Gap between bands 1 and 2 in the continuum model of graphene twisted by 1.1°, with a sublattice mass

Write wave vectors in the basis of two unit moiré reciprocal vectors, the second 60° anticlockwise of the first, so that G has integer entries and K = (1/3, 1/3). In one valley and in meV, layer 1 has 330 σ·p + 15 σz with p = k + G + K, and layer 2 has 330 σ·p with p = k + G − K. Tunnelling from 2 to 1 is T = Σ (90 + 110 σ·n) exp(iq·r), over q = (−1/3, −1/3), (2/3, −1/3), (−1/3, 2/3), where n is q's direction turned anticlockwise by 90°. Number the bands in order as …, −1, 1, …, continuing from the bare cones. Bound Δ = min E₂(k) − max E₁(k).

Bounds, including those on ‖W‖ and |k| below, are rounded outwards (lower ones down, upper ones up). Percentages and bounds on Δ come from the printed numbers.

T is 90 times one sum of three phases on its diagonal, and 110 times two others off it, and the three sums' squared sizes add up to 9. So W, which is all of H but the kinetic term, has ‖W‖ ≤ 3√(90² + 110²) + 15 ≤ 442.

H has no lowest level, so a truncated matrix A gives no bound by itself. In the window |E| < 110, and for |k| ≤ 0.578, an omitted wave keeps a margin d = 330(|G ± K| − 0.578) − 442 − 110. If every d is positive, the omitted block of H − E has an inverse between ±1/d, even while W is being switched on. So by the Schur complement, with N states kept, bands 1 and 2 lie between levels N/2 + 1 and N/2 + 2 of A − R and the same levels of A + R, where R = Σ W|p⟩⟨p|W/d over the omitted states. A bound counts only if it falls inside the window. Where a coarse search puts the edges:

states | least d | E₁ at Γ, in A | certified | E₂ at Γ, in A | certified
24 | 330(√(7/3) − 0.578) − 552 ≈ −239 | 5.89 | no bound | 27.07 | no bound
48 | 330(√(13/3) − 0.578) − 552 ≈ −56 | 5.51 | no bound | 25.58 | no bound
108 | 330(√(25/3) − 0.578) − 552 ≈ 210 | 5.46 | [5.39, 5.54] | 25.52 | [25.45, 25.59]
168 | 330(√(37/3) − 0.578) − 552 ≈ 416 | 5.465 | [5.463, 5.466] | 25.517 | [25.516, 25.519]

In A, E₁ is too high with 24 or 48 states, and E₂ is too high with 24 or 48 states. Threefold rotations leave 1/3 of the zone, a polygon with corners Γ = (0, 0), M′ = (1/2, −1/2), M = (0, 1/2), K′ = (2/3, −1/3) and K = (1/3, 1/3).

k | bare cones | E₁ | E₂
Γ | 191, 191 | [5.4, 5.5] | [25.5, 25.6]
M′ | 95, 95 | [2.0, 2.1] | [95.5, 95.6]
K | 0, 191 | [1.5, 1.7] | [90.8, 91.0]
K′ | 0, 191 | [2.5, 2.6] | [90.6, 90.7]

A is affine in k. On a triangle, the top Ritz value of A + R in the centre's states up to band 1 is convex, and so greatest at a corner. Six triangles give E₁ ≤ 24.8, as the worst cell keeps the better bound that the same test gave on a larger cell, from which it was cut:

corners | top Ritz value there | bound kept from a larger cell
Γ, M, (1/6, 1/6) | 21.5, 12.6, 5.2 | –
Γ, (1/3, −1/6), K | 21.0, 16.7, 22.2 | –
Γ, M′, (1/3, −1/6) | 21.5, 12.3, 5.7 | –
(1/6, 1/6), M, K | 6.6, 8.9, 7.2 | –
(1/3, −1/6), M′, K′ | 6.9, 8.8, 8.3 | –
(1/3, −1/6), K′, K | 10.1, 16.7, 28.3 | 24.8 on Γ, K′, K

For E₂, add to A − R a large multiple of the projector on the centre's states up to band 1. By its rank, the least eigenvalue is still at most the level that bounds E₂. That is concave, and so least at a corner. Six triangles give E₂ ≥ −0.1:

corners | least eigenvalue there
Γ, M, (1/6, 1/6) | 1.5, 88.0, 62.0
Γ, (1/3, −1/6), K | −0.1, 46.0, 70.8
Γ, M′, (1/3, −1/6) | 1.5, 88.0, 61.8
(1/6, 1/6), M, K | 63.6, 88.1, 84.3
(1/3, −1/6), M′, K′ | 63.5, 88.1, 84.0
(1/3, −1/6), K′, K | 58.4, 73.5, 61.1

Conversely, E₁ ≥ 5.463 at Γ and E₂ ≤ 25.110 at about (0, 0.029), found by the bisection below, so Δ ≤ 19.647. The slack is the distance to that, as a share of its size. Now bisect the worst cell repeatedly, each half keeping its parent's bound if that is better.

triangles | max E₁ ≤ | min E₂ ≥ | Δ ≥ | slack | time
6 + 6 | 24.8 | −0.1 | −24.9 | 227% | 0.4 s
24 + 24 | 10.0 | 23.2 | 13.2 | 33% | 2.4 s
100 + 100 | 5.482 | 25.068 | 19.586 | 0.31% | 10 s
100 + 400 | 5.482 | 25.107 | 19.625 | 0.11% | 30 s

So 19.625 ≤ Δ ≤ 19.647 meV. Discarding the cells whose bounds rule them out puts the maximum within 0.019 of Γ and the minimum within 0.034 of (0, 0.029), up to symmetry.